Error bounds on the C2–C3 π bond order in 4-fluoroaniline

4-Fluoroaniline, C₆H₆FN, is the planar ring C(NH₂)–CH–CH–C(F)–CH–CH, numbered 1 to 6 in that order, with N7 on C1 and F8 on C4. The ring atoms lie on a circle in the yz plane, with z pointing from its centre to C1 and numbers increasing from +z towards +y, and outside bonds are radial (120° angles within substituents). Its bonds, and their symmetric copies, are C1–C2 = 1.41, C2–C3 = 1.40, C3–C4 = 1.39, C1–N7 = 1.38, C4–F8 = 1.35, N–H = 1.01 and C–H = 1.09 Å. Ĥ is the Coulomb Hamiltonian of 10 π electrons (48 more are frozen) in 8 orbitals: π₁² π₂² π₃² π₄² π₅² of Hartree–Fock (RHF) in cc-pVDZ, and the 3 virtual π combinations closest to the STO-3G space. Its rounded integrals define a finite-basis problem, not the continuum one. Energies are in mEh, with totals counted from E(RHF) = −384.607 Eh. The Fock levels are π₁ −674 (85% on F8), π₂ −534, π₃ −443 (41% on N7), π₄ −345 (26% each on C2 and C6), π₅ −283 (24% on C4), π₆ 229 (26% each on C3 and C5), π₇ 255 (34% on C1) and π₈ 464 (20% on C1). Percentages are uncertified weights of orbitals on atoms and, below, of vectors in excitations i → a of the RHF determinant (only the largest are listed).

ψ is the lowest of 616 ¹A₁ states (in C₂v), and A is the C2–C3 π bond order, ½(u†v + v†u) summed over spin, for their atomic p_x orbitals u and v, averaged over its C₂v images. Operators are projected on these states. Atomic orbitals are the valence STO-3G functions, projected on the active orbitals and Löwdin-orthogonalized. Enclose ⟨A⟩ in ψ from the means E, a and standard deviations σ, Δ of Ĥ, A in trial states φ: configuration interaction truncated by excitation rank. A sharp floor under the second level may be used. Bounds are rounded outwards. Widths are taken from the printed bounds; other table entries, intermediate steps and diagnostics use unrounded values.

As an exception, ratios quoted in the text come from the printed numbers. Bounds on sin θ are rounded up, and the worst-case cos θ down.

The one-electron matrix of A has the rounded eigenvalues −0.25 (×2), 0 (×4), 0.25 (×2). Filling the unrounded ones from either end with 5 pairs gives A₋ = −1 ≤ A ≤ A₊ = 1. Shell by shell, RHF gives 2×0.0043 (π₁) + 2×0.0835 (π₂) + 2×0.0721 (π₃) + 2×0.2499 (π₄) − 2×0.0733 (π₅) ≈ 0.673. The determinant's Δ² = 2×0.111² (π₅ → π₈) + 2×0.0797² (π₂ → π₇) + 2×0.0718² (π₃ → π₇) + 2×0.0384² (π₃ → π₈) + 2×0.0324² (π₅ → π₇) + 2×0.0214² (π₂ → π₈) + … ≈ 0.234², and its σ² = 228² is 15% π₄ π₅ → π₆ π₇, 12% π₄² → π₆² and 8.1% π₅² → π₇². The second ¹A₁ level (72% π₅ → π₇), rounded down, is β = 278. A verified Cholesky factorization of Ĥ − β plus a rank-one term proves that only ψ lies below it (this step needs the whole matrix, and is not timed below).

Write ψ = φ cos θ + χ sin θ, with χ ⊥ φ. Any admixture of levels above β adds to the spread of φ's energy, so (Temple, Eckart) tan θ ≤ σ/(β − E), which for CISD is 73.00/(278 + 62.0): at worst, sin θ = 0.2100 and cos θ = 0.9777. If B ⪰ 0 has mean b in φ, Cauchy–Schwarz gives ⟨B⟩ ≥ ⟨ψ|B|φ⟩²/b ≥ (b cos θ − Δ sin θ)²/b for a positive bracket (Weinhold). Here a = 0.641 and Δ = 0.2905. For B = A + 1 the bracket is 1.641×0.9777 − 0.2905×0.2100 = 1.543, so ⟨A⟩ ≥ −1 + 1.543²/1.641 ≈ 0.45. For B = 1 − A the bracket is 0.359×0.9777 − 0.2905×0.2100 = 0.290, so ⟨A⟩ ≤ 1 − 0.290²/0.359 ≈ 0.77.

The same steps for each trial state, with the milliseconds taken to find it, give:
φ | dimension | ms | E | σ | a | Δ | sin θ ≤ | lower | upper
RHF | 1 | <0.1 | 0.0 | 228 | 0.673 | 0.234 | 0.635 | −0.22 | 0.97
CISD | 76 | 1 | −62.0 | 73.0 | 0.641 | 0.290 | 0.210 | 0.45 | 0.77
CISDT | 242 | 5 | −62.9 | 65.8 | 0.640 | 0.293 | 0.190 | 0.47 | 0.76
CISDTQ | 471 | 19 | −65.8 | 8.81 | 0.635 | 0.301 | 0.0257 | 0.618 | 0.651
CISDTQ5 | 586 | 36 | −65.8 | 8.25 | 0.635 | 0.301 | 0.0241 | 0.619 | 0.650

The RHF value, 0.67296, is first excluded by CISDTQ, and CISDTQ5 proves that correlation in this space lowers ⟨A⟩ by 0.022 to 0.054. The width at CISDTQ5 is 82% of 0.0380, the distance from RHF's 0.6730 to the uncertified true 0.6350.

Diagonalization (uncertified) gives E₀ = −65.80 and ⟨A⟩ = 0.6350, and locates the slack. For some of the trial states, the table compares the bound on sin θ that an exact E₀ would allow with the true value, and then shows what the error χ is made of and how much it changes ⟨A⟩:
φ | E − E₀ | Eckart's √((E − E₀)/(β − E₀)) | true sin θ | χ | unsigned cosine of χ and (A − a)φ | linear term, sin 2θ ⟨χ, Aφ⟩ | ⟨A⟩ − a
CISD | 3.8 | 0.11 | 0.057 | 62% quadruples | 0.12 | −0.0038 | −0.0061
CISDT | 2.9 | 0.092 | 0.047 | 90% quadruples | 0.11 | −0.0029 | −0.0046
CISDTQ | 0.031 | 0.0096 | 0.0036 | 82% 6-fold excitations | 0.032 | −6.9×10⁻⁵ | −8.6×10⁻⁵
CISDTQ5 | 0.027 | 0.0089 | 0.0033 | 98% 6-fold excitations | 0.030 | −5.9×10⁻⁵ | −7.2×10⁻⁵

At CISDT, the bound on sin θ is 4.0 times the truth: it allows for an error only 344 above E₀, while the root-mean-square excitation is 1390. For CISDT, (A − a)φ is 63% singles and χ mainly quadruples, and taking the two as parallel overstates the linear term 9.1-fold.

With CISDTQ5's sin θ ≤ 0.0241, the same quantity at some other places (* averaged over equivalent places) is bounded too:
place | range | RHF | a | Δ | lower | upper
C1–C2* | [−0.71, 0.71] | 0.615 | 0.587 | 0.241 | 0.574 | 0.599
C3–C4* | [−0.71, 0.71] | 0.646 | 0.611 | 0.235 | 0.598 | 0.622
C1–N7 | [−1, 1] | 0.381 | 0.371 | 0.460 | 0.348 | 0.394
C4–F8 | [−1, 1] | 0.216 | 0.219 | 0.464 | 0.195 | 0.242

This proves the order C4–F8 < C1–N7 < {C1–C2, C3–C4, C2–C3}.